An electron and a repulsive charge in a quarter disc with a harmonic potential: local-energy bounds

In effective atomic units, H = −½∇² + 1/r + 0.005r² acts in the 2D continuum region r < 5, 0 < φ < π/2, with ψ = 0 at r = 5 and ψ = 0 on the flat part of the boundary. Bound E, the lowest level with the angular factor sin 2φ, from both sides. Levels are counted within that sector.

Bounds, including intermediate ones, are rounded outwards (lower ones down, upper ones up). Gaps and shortfalls come from the printed numbers.

Since 1/r + 0.005r² ≥ 0.322, and the lowest level without it is at least 0.5274, E ≥ 0.8494.

The angular factor is an eigenfunction of the angular Laplacian with eigenvalue −4. Put r = 5x and write the radial function as r² f(x). On 0 < x < 1,
  Hf = [−4x f″ − 20f′ + (40 + 25x³)f]/(200x).
The boundary condition is f(1) = 0. If f > 0 inside, E lies between the extremes of the local energy e = Hf/f (Barta). For e to stay finite, f needs f′(0) = 2f(0) (the cusp) and f″(1) = −5f′(1).

For f = a₀ + a₁x + a₂x² + a₃x³ that means 2a₀ − a₁ = 0, a₀ + a₁ + a₂ + a₃ = 0 and 5a₁ + 12a₂ + 21a₃ = 0, so f = 9 + 18x − 53x² + 26x³ = (1 − x)(9 + 27x − 26x²). Then e = (3264 − 1040x + 225x² + 675x³ − 650x⁴)/(1800 + 5400x − 5200x²), which is least near x = 0.58 and greatest at x = 0, so 0.878 ≤ E ≤ 136/75.

Degree 5 allows:
  f = (1 − x)(3 + 9x + 4x² − 21x³ + 9x⁴) = 3 + 6x − 5x² − 25x³ + 30x⁴ − 9x⁵,
  f′ = 6 − 10x − 75x² + 120x³ − 45x⁴,
  f″ = −10 − 150x + 360x² − 180x³,
  200x·Hf = 480x + 1900x² − 4765x³ + 2970x⁴ − 485x⁵ − 625x⁶ + 750x⁷ − 225x⁸,
  e = (96 + 476x − 477x² + 117x³ + 20x⁴ − 105x⁵ + 45x⁶)/(120 + 360x + 160x² − 840x³ + 360x⁴).
Expand both polynomials in x^j(1 − x)^(6 − j):
j | numerator | denominator | ratio
0 | 96 | 120 | 0.800
1 | 1052 | 1080 | 0.974
2 | 3343 | 3760 | 0.889
3 | 4889 | 5800 | 0.843
4 | 3709 | 4200 | 0.883
5 | 1334 | 1360 | 0.981
6 | 172 | 160 | 1.075
The denominators are positive, so f has no other zero and e is a weighted mean of the ratios. Rows 0 and 6 prove 0.800 ≤ E ≤ 1.075.

Degree 9 does better:
  f = (1 − x)(34 + 102x + 29x² − 155x³ − 96x⁴ + 84x⁵ + 168x⁶ − 169x⁷ + 43x⁸) = 34 + 68x − 73x² − 184x³ + 59x⁴ + 180x⁵ + 84x⁶ − 337x⁷ + 212x⁸ − 43x⁹,
  f′ = 68 − 146x − 552x² + 236x³ + 900x⁴ + 504x⁵ − 2359x⁶ + 1696x⁷ − 387x⁸,
  f″ = −146 − 1104x + 708x² + 3600x³ + 2520x⁴ − 14154x⁵ + 11872x⁶ − 3096x⁷,
  200x·Hf = 6224x + 12536x² − 14062x³ − 28340x⁴ − 14785x⁵ + 102556x⁶ − 93413x⁷ + 33104x⁸ + 380x⁹ − 8425x¹⁰ + 5300x¹¹ − 1075x¹²,
  e = (6224 + 18760x + 4698x² − 23642x³ − 38427x⁴ + 64129x⁵ − 29284x⁶ + 3820x⁷ + 4200x⁸ − 4225x⁹ + 1075x¹⁰)/(6800 + 20400x + 5800x² − 31000x³ − 19200x⁴ + 16800x⁵ + 33600x⁶ − 33800x⁷ + 8600x⁸).
Expand both polynomials in x^j(1 − x)^(10 − j):
j | numerator | denominator | ratio
0 | 6224 | 6800 | 0.91529
1 | 81000 | 88400 | 0.91629
2 | 453618 | 495400 | 0.91566
3 | 1436182 | 1565800 | 0.91722
4 | 2810503 | 3067800 | 0.91613
5 | 3532381 | 3859400 | 0.91527
6 | 2887146 | 3149000 | 0.91685
7 | 1517772 | 1654000 | 0.91764
8 | 495343 | 540600 | 0.91628
9 | 91752 | 100000 | 0.91752
10 | 7328 | 8000 | 0.91600
Rows 5 and 7, rounded outwards, prove 0.91526 ≤ E ≤ 0.91764. Subdivision sharpens that to 0.91529 ≤ E ≤ 0.91690, with e least at x = 0.

The next level in the sector is Δ ≈ 0.970 higher. Polynomials fitted to flatten e about a numerical solution's energy, checked exactly, give:
degree | lower | upper | gap/Δ | seconds
5 | 0.881 | 0.954 | 0.075 | 0.007
7 | 0.9154 | 0.9178 | 0.0025 | 0.01
9 | 0.916587 | 0.916668 | 8.4e-5 | 0.02
11 | 0.9166260 | 0.9166293 | 3.4e-6 | 0.02
14 | 0.916627609 | 0.916627639 | 3.1e-8 | 0.03

At E ≈ 0.9166 the eigenfunction's series begins 1 + 2x − 2.15x² − 5.39x³ + 1.59x⁴ + 6.12x⁵, and f/34 begins 1 + 2x − 2.15x² − 5.41x³ + 1.74x⁴ + 5.29x⁵. The printed f of degree 9 has ⟨r⟩ ≈ 3.222, against 3.221 for the eigenfunction (both uncertified). Its bounds are 0.0017 Δ apart, while its mean energy is only 4.6e-8 Δ above E (from unrounded values). The comparison bound falls short of the best upper bound by 0.069 Δ (potential's minimum).

The sector's lowest level of H + gr² is concave in g, with slope ⟨r²⟩. Local-energy bounds put it above 0.927479 at g = 0.001, above 0.905736 at g = −0.001 and below 0.916628 at g = 0. The two chords give 10.851 ≤ ⟨r²⟩ ≤ 10.892.